The best order of 8 unequal ions in a linear harmonic trap

8 classical particles move on the x axis: 4 of kind A (charge q = 1, trap energy 0.5x²), 3 of kind B (charge q = 2, trap energy 0.5x²) and 1 of kind C (charge q = 9, trap energy 0.5x²). A pair at distance r adds qq′/r. Find the order in the ground state, and enclose its energy E₀.

Bounds, including the cost of other orders, are rounded outwards (lower ones down, upper ones up), and the closest rival's energy down and its slack up. Percentages come from the printed bounds.

Clusters first. Write each trap energy as kx²/2. The k total 8, so Lagrange's identity bounds the trap energy below by Σ_pairs kk′r²/16, and each pair can be minimized alone.
pair | number | energy | best r | minimum
AA | 6 | (1/16)r² + 1/r | 2 | 0.7500
AB | 12 | (1/16)r² + 2/r | 2.52 | 1.1906
AC | 4 | (1/16)r² + 9/r | 4.16 | 3.2451
BB | 3 | (1/16)r² + 4/r | 3.175 | 1.8899
BC | 3 | (1/16)r² + 18/r | 5.241 | 5.1512
So E₀ ≥ 52.89. The sum of a triple's three such pair energies has the minimum (certified as below) AAA 2.510 (×4), AAB 3.394 (×18), AAC 7.506 (×6), BAB 4.500 (×12), BAC 9.722 (×12), BBB 6.326 (×1), BBC 12.860 (×3). Each pair lies in 6 triples, and dividing the total by 6 gives E₀ ≥ 55.28. The 70 clusters of 4, divided by 15, give 57.44. The 56 clusters of 5, divided by 20, give 59.42.

In a fixed order each pair energy is convex in x′ − x, so it lies above its tangent at trial positions, a constant force qq′/r². The particles then decouple. With G the net force on one from the others, minimizing kx²/2 − Gx gives E ≥ E_trial − Σ (kx − G)²/(2k) for that whole order. Take BBAAAABC at −3.47, −2.11, −1.16, −0.51, 0.13, 0.78, 1.74, 4.59. For each later particle, a row gives the distance, the pair energy and the force on that particle.
B₁ | 1.36, 2.94118, 2.163 | 2.31, 0.8658, 0.375 | 2.96, 0.67568, 0.228 | 3.6, 0.55556, 0.154 | 4.25, 0.47059, 0.111 | 5.21, 0.76775, 0.147 | 8.06, 2.23325, 0.277
B₂ | 0.95, 2.10526, 2.216 | 1.6, 1.25, 0.781 | 2.24, 0.89286, 0.399 | 2.89, 0.69204, 0.239 | 3.85, 1.03896, 0.27 | 6.7, 2.68657, 0.401
A₃ | 0.65, 1.53846, 2.367 | 1.29, 0.77519, 0.601 | 1.94, 0.51546, 0.266 | 2.9, 0.68966, 0.238 | 5.75, 1.56522, 0.272
A₄ | 0.64, 1.5625, 2.441 | 1.29, 0.77519, 0.601 | 2.25, 0.88889, 0.395 | 5.1, 1.76471, 0.346
A₅ | 0.65, 1.53846, 2.367 | 1.61, 1.24224, 0.772 | 4.46, 2.01794, 0.452
A₆ | 0.96, 2.08333, 2.17 | 3.81, 2.3622, 0.62
B₇ | 2.85, 6.31579, 2.216
particle | G | kx | slack
B₁ | −3.455 | −3.47 | 0.00011
B₂ | −2.143 | −2.11 | 0.00054
A₃ | −1.153 | −1.16 | 2.5×10⁻⁵
A₄ | −0.407 | −0.51 | 0.0053
A₅ | 0.004 | 0.13 | 0.0079
A₆ | 0.794 | 0.78 | 9.8×10⁻⁵
B₇ | 1.776 | 1.74 | 0.00065
C₈ | 4.584 | 4.59 | 1.8×10⁻⁵
The rows' pair energies sum to 8.50981 + 8.66569 + 5.08399 + 4.99129 + 4.79864 + 4.44553 + 6.31579, and the trap adds 21.40985. The minimum for BBAAAABC is therefore in [64.205, 64.221].

trial for BBAAAABC | lower | upper | gap/E₀
equal spacing 1.2 from −4.2, matched to the equilibrium | −98 | 77 | 273%
equilibrium rounded to 0.1 | 63.2 | 64.3 | 1.7%
equilibrium rounded to 0.01 | 64.205 | 64.221 | 0.025%
equilibrium rounded to 0.001 | 64.219881 | 64.219953 | 0.00011%
Measured from the final upper bound, the cluster bounds leave 18%, 14%, 11% and 7.5%.

The closest rival, BBBAAAAC, taken at −3.64, −2.31, −1.16, −0.3, 0.34, 0.99, 1.73, 4.35, has the unbalanced forces −0.022, 0.055, −0.023, −0.023, −0.043, 0.064, −0.023, 0.015, so it can't go below its energy less its slack, 64.608 − 0.006 = 64.602. Certifying all 140 orders (up to reflection) at their equilibria, in interval arithmetic, took 0.4 s. The table has the lowest 14 and the highest two.
rank | order | spacings | E, at least
1 | BBAAAABC | 1.36, 0.95, 0.65, 0.63, 0.65, 0.96, 2.85 | 64.219948
2 | BBBAAAAC | 1.34, 1.14, 0.86, 0.64, 0.66, 0.74, 2.63 | 64.607
3 | BBAAABAC | 1.35, 0.95, 0.65, 0.64, 0.85, 0.92, 2.64 | 64.801
4 | BBABAAAC | 1.34, 0.96, 0.83, 0.82, 0.66, 0.74, 2.63 | 64.960
5 | BBAABAAC | 1.35, 0.95, 0.66, 0.81, 0.84, 0.74, 2.63 | 65.029
6 | BABAAABC | 1.17, 0.86, 0.85, 0.64, 0.66, 0.96, 2.85 | 65.071
7 | BAABAABC | 1.17, 0.69, 0.80, 0.82, 0.66, 0.97, 2.84 | 65.55
8 | BAAAABBC | 1.18, 0.69, 0.63, 0.63, 0.84, 1.17, 2.84 | 65.64
9 | BABAABAC | 1.17, 0.86, 0.85, 0.64, 0.85, 0.92, 2.64 | 65.67
10 | BAAABABC | 1.18, 0.69, 0.64, 0.80, 0.84, 0.97, 2.84 | 65.73
11 | BABBAAAC | 1.16, 0.85, 1.05, 0.82, 0.66, 0.73, 2.63 | 65.90
12 | BABABAAC | 1.17, 0.85, 0.86, 0.82, 0.84, 0.74, 2.63 | 65.92
13 | BAABABAC | 1.17, 0.69, 0.80, 0.83, 0.86, 0.91, 2.64 | 66.18
14 | BAAABBAC | 1.17, 0.69, 0.63, 0.80, 1.06, 0.91, 2.64 | 66.41
139 | AAABCBBA | 0.74, 0.63, 0.75, 1.76, 1.80, 1.08, 0.85 | 87.85
140 | AABBCBAA | 0.73, 0.77, 1.01, 1.81, 1.73, 0.77, 0.72 | 88.67
The first equilibrium's energy is at most 64.219949. So 64.219948 ≤ E₀ ≤ 64.219949, and the ground state is BBAAAABC. Any inequivalent order costs at least 0.38 more, about 0.59% of E₀.